Ground-state bootstrap of two planar rotors with ferromagnetic coupling

The angles φⱼ have period 2π, and nⱼ = −i ∂/∂φⱼ has no cut-off. H = n₁² + 2n₂² + V, with
  V = −4 cos φ₁ + 2 cos φ₂ − 0.5 cos(φ₁ − φ₂).
Bound the ground energy E₀ on both sides.

Bounds, including derived ones, are rounded outwards (lower ones down, upper ones up). Gaps and growth factors come from the printed numbers.

The ground state is invariant under (φ₁, φ₂) → (−φ₁, −φ₂). For an angle θ, write i[H, θ] = 2κm with [θ, m] = i, and V′ = i[m, V]. The stationarity of m sin tθ is the recursion 2κt⟨m cos tθ m⟩ = ⟨V′ sin tθ⟩ − ½κt³⟨cos tθ⟩. For instance, at t = 1:
  θ = φ₁: κ = 1, m = n₁, V′ = 4 sin φ₁ + 0.5 sin(φ₁ − φ₂)
    ⟨m cos θ m⟩ = 1 − 0.25⟨cos φ₁⟩ + 0.125⟨cos φ₂⟩ − ⟨cos 2φ₁⟩ − 0.125⟨cos(2φ₁ − φ₂)⟩
  θ = φ₁ − φ₂: κ = 3, m = (n₁ − 2n₂)/3, V′ = (8 sin φ₁ + 8 sin φ₂ + 3 sin(φ₁ − φ₂))/6
    ⟨m cos θ m⟩ = (3 − 8⟨cos φ₁⟩ + 8⟨cos φ₂⟩ − 18⟨cos(φ₁ − φ₂)⟩ − 8⟨cos(2φ₁ − φ₂)⟩ + 8⟨cos(φ₁ − 2φ₂)⟩ − 3⟨cos(2φ₁ − 2φ₂)⟩)/72
  θ = φ₂: κ = 2, m = n₂, V′ = −2 sin φ₂ − 0.5 sin(φ₁ − φ₂)
    ⟨m cos θ m⟩ = (−4 + ⟨cos φ₁⟩ − 4⟨cos φ₂⟩ + 4⟨cos 2φ₂⟩ − ⟨cos(φ₁ − 2φ₂)⟩)/16

For a real periodic F, H is the local energy ε = (H exp F)/exp F plus a positive form in the operators ∂ⱼ − ∂ⱼF. Take
  F = 1.3 cos φ₁ − 0.6 cos φ₂ + 0.1 cos(φ₁ − φ₂)
  ∂₁F = −1.3 sin φ₁ − 0.1 sin(φ₁ − φ₂)
  ∂₂F = 0.6 sin φ₂ + 0.1 sin(φ₁ − φ₂)
  ε = −1.22 − 2.58 cos φ₁ + 0.67 cos φ₂ + 0.845 cos 2φ₁ − 0.2 cos(φ₁ − φ₂) + 0.36 cos 2φ₂ + 0.13 cos(2φ₁ − φ₂) − 0.12 cos(φ₁ − 2φ₂) + 0.015 cos(2φ₁ − 2φ₂)
A sum of squares proves ε ≥ −3.52, so E₀ ≥ −3.52. With more harmonics,
  F = 1.65 cos φ₁ − 0.7 cos φ₂ − 0.09 cos 2φ₁ + 0.11 cos(φ₁ − φ₂) − 0.03 cos 2φ₂ − 0.02 cos(2φ₁ − φ₂)
  ε = −1.8904 − 1.8902 cos φ₁ + 0.3273 cos φ₂ + 0.97325 cos 2φ₁ + 0.033 cos(φ₁ + φ₂) − 0.104 cos(φ₁ − φ₂) + 0.25 cos 2φ₂ − 0.297 cos 3φ₁ − 0.0024 cos(2φ₁ + φ₂) + 0.0615 cos(2φ₁ − φ₂) − 0.154 cos(φ₁ − 2φ₂) + 0.084 cos 3φ₂ + 0.0162 cos 4φ₁ − 0.0858 cos(3φ₁ − φ₂) + 0.04615 cos(2φ₁ − 2φ₂) − 0.0132 cos(φ₁ − 3φ₂) + 0.0036 cos 4φ₂ + 0.0072 cos(4φ₁ − φ₂) − 0.0088 cos(3φ₁ − 2φ₂) + 0.0024 cos(2φ₁ − 3φ₂) + 0.0012 cos(4φ₁ − 2φ₂)
Now ε ≥ −3.31, so E₀ ≥ −3.31.

At level L, an operator O combines products of up to L of V's exponentials, and of up to L − 1 with one nⱼ. Every state has ⟨O†O⟩ ≥ 0, and the ground state is stationary and has ⟨O†[H, O]⟩ ≥ 0 too. The least and greatest ⟨H⟩ that they allow bound E₀, by exactly checked semidefinite duals. The gap is from the lower bound to the best trial energy, relative to the zero-point energy, E₀ − min V ≈ 2.32.

L | operators | lower, from ⟨O†O⟩ alone | lower | upper | gap | seconds
1 | 9 | −3.45 | −3.37 | none | 0.084 | 0.07
2 | 33 | −3.199 | −3.1777 | −2.64 | 9.2×10⁻⁴ | 0.3
3 | 75 | −3.1786 | −3.175610 | −3.02 | 2.1×10⁻⁵ | 4
4 | 135 | −3.17611 | −3.1755628 | −3.05 | 8.6×10⁻⁷ | 34

Trial states give E₀ ≤ −3.1693 (a product state) and E₀ ≤ −3.1755608 (all |nⱼ| ≤ 15). The bootstrap's upper bound can't pass about −3.082, the ground energy with n shifted by (0.5, 0.5), whose commutators are the same. With constraints left out at level 2:

restriction | lower | distance from the best trial energy grows by
no exponential multiplies an nⱼ | −3.216 | ×19
only multiples of one term's angle | −3.1781 | ×1.2
⟨O†[H, O]⟩ ≥ 0 only at level 1, stationarity kept | −3.197 | ×10
no product of two exponentials | −3.209 | ×16
no new operator uses φ₁ − φ₂ | −3.1792 | ×1.7

The constraints bound other means too. The last two columns are uncertified.

mean of | certified at level 2, with ⟨H⟩ ≤ the trial energy | an optimum of ⟨O†O⟩ ≥ 0 at level 1 | product state
cos(φ₁ − φ₂) | [−0.442, −0.415] | −0.47 | −0.45
cos φ₁ | [0.8137, 0.8166] | 0.82 | 0.82
cos φ₂ | [−0.572, −0.539] | −0.61 | −0.55
n₁² | [0.6083, 0.6183] | 0.50 | 0.61
n₁n₂ | [0.0207, 0.0237] | 0.019 | 0 within 10⁻⁴
n₂² | [0.172, 0.199] | 0.15 | 0.18

The mean of −0.5 cos(φ₁ − φ₂) is provably positive, so that term is frustrated. O = −sin φ₁ − 0.7 sin φ₂ has zero mean, ⟨O[H, O]⟩ ≤ 1.281 and ⟨O²⟩ ≥ 0.52, so E₁ − E₀ ≤ 2.464 (diagonalization gives 2.270). The harmonic approximation min V + ½Σω, with min V ≈ −5.5 and ω ≈ 2.24, 2.83, gives −2.965, which is provably too high.